Bounds on Li₂H₂⁶⁺ (line with spacings R, 2R/3 and R, R = 1.25 bohr) carried over from other molecules

Two electrons move in the continuum around fixed nuclei: Li(1), H(1), H(2) and Li(2) lie on a line in that order, with spacings R, 2R/3 and R, where R = 1.25. In atomic units Ĥ = h₁ + h₂ + 1/r₁₂, with h = −∇²/2 − 3/r_Li(1) − 1/r_H(1) − 1/r_H(2) − 3/r_Li(2). Energies omit the nuclear repulsion, 1/0.8333 + 2·3/1.25 + 2·3/2.0833 + 9/3.3333 ≈ 11.580. The point group is D∞h, of whose rotations about the z axis only multiples of 45° are used to sort the states. How well do certified results for other charges and sizes bound the energy E of its lowest singlet and triplet, with no new integral?

Bounds are rounded outwards (lower ones down, upper ones up), with L/κ and its weighted sum rounded down and the cost of missing charge up. Percentages come from the printed numbers.

Let another molecule have the certified lower bound L, and fit on some of these centres when enlarged κ times. Scaling gives κT − ΣZ/r + 1/r₁₂ ≥ L/κ with its charges Z, where T is the kinetic energy. Averaging over equivalent placings shares those charges out. From a library of solved molecules of comparable charge and size, a linear program picks some, with weights w that use no more repulsion than Ĥ has (Σw ≤ 1), and leave a share t = 1 − Σwκ ≥ 0 of T. If charges totalling z are missing once w is rounded down, they and tT are bounded like a hydrogenic atom, which costs z²/t for singlets and 5z²/(8t) for triplets. Then E is at least Σ wL/κ less that cost. Each row names a molecule, its charges and the centres that it is put on, and κ is the first two centres' distance here over that in the molecule (rounded up if irrational). The linear program is run with molecules of up to two, three and then four centres, and a run is left out if it closes under a tenth of the remaining gap to the direct upper bound below.

singlets of diatomics | L | κ | Z at Li(1) | Z at H(1) | L/κ | w
Li₂⁴⁺ (3, 3) on Li(1), H(1) | −10.670 | 1.25/3 = 5/12 | 1.5 | 1.5 | −25.608 | 0.4
Be₂⁶⁺ (4, 4) on Li(1), H(2) | −18.805 | 2.083333/2.5 ≈ 5/6 | 2 | 2 | −22.566 | 0.2
B₂⁸⁺ (5, 5) on Li(1), Li(2) | −29.508 | 3.333333/2 ≈ 5/3 | 5 | 0 | −17.705 | 0.4
weighted sum |  | 1 | 3 | 1 | −21.8384 | 1

No charge is missing, so E ≥ −21.8384.

singlets of up to four centres | L | κ | Z at Li(1) | Z at H(1) | L/κ | w
Li₃He⁹⁺ (3, 3, 2, 3) on Li(1), H(1), H(2), Li(2) | −23.283 | 1.25/1 = 1.25 | 3 | 2.5 | −18.627 | 0.21
BeLi⁵⁺ (4, 3) on Li(1), H(1) | −16.063 | 1.25/2.5 = 0.5 | 2 | 1.5 | −32.126 | 0.315
Be₂⁶⁺ (4, 4) on Li(1), Li(2) | −18.805 | 3.333333/2.5 ≈ 4/3 | 4 | 0 | −14.104 | 0.434
weighted sum |  | 749/750 | 2.996 | 0.9975 | −20.1525 | 0.959

With z = 2·0.004 + 2·0.0025 and t = 1/750, E ≥ −20.1525 − 0.1268 = −20.2793. From above, the library's best singlet trial function for this shape, that of He₂H₂⁴⁺ (2, 1, 1, 2) on Li(1), H(1), H(2), Li(2), with κ = 5/6, has T ≤ 3.408, 1/r₁₂ ≤ 0.354 and Σ1/r ≥ 1.996 at Li(1)/Li(2) and 1.443 at H(1)/H(2), so E ≤ 3.408/(5/6)² + (0.354 − 6·1.996 − 2·1.443)/(5/6) ≤ −12.502.

triplets of diatomics | L | κ | Z at Li(1) | Z at H(1) | L/κ | w
Be₂⁶⁺ (4, 4) on Li(1), Li(2) | −18.805 | 3.333333/2.5 ≈ 4/3 | 4 | 0 | −14.104 | 1/3
BLi⁶⁺ (5, 3) on Li(1), H(2) | −19.815 | 2.083333/2.5 ≈ 5/6 | 2.5 | 1.5 | −23.778 | 2/3
weighted sum |  | 1 | 3 | 1 | −20.5534 | 1

No charge is missing, so E ≥ −20.5534.

triplets of up to four centres | L | κ | Z at Li(1) | Z at H(1) | L/κ | w
Li₃He⁹⁺ (3, 3, 2, 3) on Li(1), H(1), H(2), Li(2) | −21.789 | 1.25/1 = 1.25 | 3 | 2.5 | −17.432 | 4/13
Be₂⁶⁺ (4, 4) on Li(1), Li(2) | −18.805 | 3.333333/2.5 ≈ 4/3 | 4 | 0 | −14.104 | 0.375
BHe⁵⁺ (5, 2) on Li(1), H(1) | −17.010 | 1.25/2.5 = 0.5 | 2.5 | 1 | −34.020 | 3/13
weighted sum |  | 1 | 3 | 1 | −18.5035 | 95/104

No charge is missing, so E ≥ −18.5035. From above, the library's best triplet trial function for this shape, that of He₂H₂⁴⁺ (2, 1, 1, 2) on Li(1), H(1), H(2), Li(2), with κ = 5/6, has T ≤ 3.623, 1/r₁₂ ≤ 0.314 and Σ1/r ≥ 2.072 at Li(1)/Li(2) and 1.364 at H(1)/H(2), so E ≤ 3.623/(5/6)² + (0.314 − 6·2.072 − 2·1.364)/(5/6) ≤ −12.598.

Solving this system directly shows the losses. In brackets is each bound's distance from the direct upper bound, relative to the ionization energy (the ion's ground energy, from a separate trial function, less this level's upper bound: −6.745 + 13.141 = 6.396 for ¹Σg⁺, −6.745 + 13.141 = 6.396 for ³Σu⁺):

spin | direct enclosure | direct, without electron repulsion | carried lower bounds | carried upper bound
singlet | [−13.1418584, −13.1418482] | −13.492 (5.5%) | −21.8384 (136%), −20.2793 (112%) | −12.502 (10%)
triplet | [−13.1410574, −13.1410361] | −13.462 (5.0%) | −20.5534 (116%), −18.5035 (84%) | −12.598 (8.5%)